The magnetization curve of the spin-(1, ½, 2) Heisenberg branched chain

Each cell n ∈ ℤ has spins aₙ, bₙ and cₙ of lengths 1, ½ and 2 (ħ = 1), and

H = H₀ − h Sᶻ_total, with H₀ = Σₙ [aₙ·cₙ + cₙ·aₙ₊₁ + 0.5 aₙ·bₙ].

Bound M, the ground state's Sᶻ per cell, for h ≥ 0.

Bounds on energies, M and h are rounded outwards (lower ones down, upper ones up). Widths come from the printed bounds.

Let e(h) be the ground-state energy per cell. At h = 2.5, the translates of

K = a₁·c₁ + c₁·a₂ + 0.5 a₁·b₁ − 1.25 aᶻ₁ − 1.25 aᶻ₂ − 2.5 bᶻ₁ − 2.5 cᶻ₁

add up to H. The lowest sectors of K begin at −9.0401 for total Sᶻ = ½ (17 states), −8.908 for 3/2 (14), −8.247 for 5/2 (9) and −6.821 for 7/2 (4). So e(2.5) ≥ −9.041.

Below, L ≤ e comes in the same way from clusters of up to eight spins, with optimized weights. These are separate certificates, which are not printed, and L(2.5) = −8.891 improves on the bound from K. A matrix-product state with ⟨H₀⟩ ≤ ε and magnetization m (both rounded safely) gives e ≤ U = ε − hm, rounded up. Reversing all spins shows that M ≥ 0 for h > 0. A ground state at h is a trial state at h′, so (h′ − h)M ≤ U(h) − L(h′), and the best h′ on each side gives the last column. A cluster certificate proves M = 3.5 for h > 6.185.

h | ε | m | U | L | proved M
0 | −5.1183 | 1.5 | −5.1183 | −5.167 | within ±1.51
0.5 | −5.1183 | 1.5 | −5.8683 | −5.888 | 1.40 to 1.52
1 | −5.1183 | 1.5 | −6.6183 | −6.637 | 1.460 to 1.516
1.5 | −5.1183 | 1.5 | −7.3683 | −7.39 | 1.480 to 1.523
2 | −5.1183 | 1.5 | −8.1183 | −8.139 | 1.486 to 1.543
2.5 | −5.1183 | 1.5 | −8.8683 | −8.891 | 1.490 to 1.586
3 | −5.1183 | 1.5 | −9.6183 | −9.661 | 1.49 to 1.82
3.5 | −4.0306 | 1.8351 | −10.4534 | −10.525 | 1.58 to 2.15
4 | −2.9728 | 2.1172 | −11.4416 | −11.527 | 1.83 to 2.43
4.5 | −1.7859 | 2.3965 | −12.5701 | −12.654 | 2.08 to 2.66
5 | −0.5038 | 2.6663 | −13.8353 | −13.898 | 2.36 to 2.90
5.5 | 0.9449 | 2.9423 | −15.2377 | −15.281 | 2.67 to 3.17
6 | 2.688 | 3.2447 | −16.7802 | −16.819 | 2.99 to 3.44
6.5 | 4.25 | 3.5 | −18.5 | −18.5 | 3.5

The trial energy −5.1183 − 1.5h exceeds L(0) by at most 0.0487 and L(3) by at most 0.0427, so 1.5 − 0.0487/h ≤ M ≤ 1.5 + 0.0427/(3 − h) in between. For 0.75 ≤ h ≤ 2.25, this keeps M within 1.43 to 1.56, where 3/2 is 3/7 of saturation. The trial state at h = 0 has, averaged over n, ⟨aᶻₙ⟩ = −0.780, ⟨bᶻₙ⟩ = 0.492, ⟨cᶻₙ⟩ = 1.789, ⟨aₙ·cₙ⟩ = −2.430, ⟨cₙ·aₙ₊₁⟩ = −2.430 and ⟨aₙ·bₙ⟩ = −0.518.

At h = 1.5, the rows 0.5 and 2.5 give (−5.888 + 7.3683)/1 ≤ M ≤ (−7.3683 + 8.891)/1. That interval depends on the cluster (a run of sites in the order a₁, b₁, c₁, a₂, …) as follows.

best of up to three clusters of each length, by the sum of both L | L(0.5) | L(2.5) | M(1.5) | width, as a part of saturation | time
c₁…c₂ | −6.03 | −9.355 | 1.33 to 1.99 | 19% | 0.04 s
c₁…a₃ | −5.962 | −8.961 | 1.40 to 1.60 | 5.7% | 0.2 s
a₁…c₂ | −5.96 | −8.961 | 1.40 to 1.60 | 5.7% | 0.3 s
c₁…c₃ | −5.888 | −8.911 | 1.480 to 1.543 | 1.8% | 0.6 s
first table (up to 8 spins) | −5.888 | −8.891 | 1.480 to 1.523 | 1.2% | 1 s

The rounded table can't prove an exactly flat plateau, but it limits how wide one can be. A state of magnetization M has ⟨H₀⟩ ≥ L + hM for every row of the first table. To be a ground state it must lie at or below every trial energy, which is possible only between the fields listed here for chosen values of M.

M | ⟨H₀⟩ ≥ | lowest h | highest h
1/2 | −5.167 | 0 | (−5.1183 + 5.167)/(1.5 − 0.5) ≤ 0.05
3/2 | −5.137 | 0 | (−4.0306 + 5.137)/(1.8351 − 1.5) ≤ 3.31
5/2 | −1.398 | (−1.398 + 2.9728)/(2.5 − 2.1172) ≥ 4.11 | (0.9449 + 1.398)/(2.9423 − 2.5) ≤ 5.30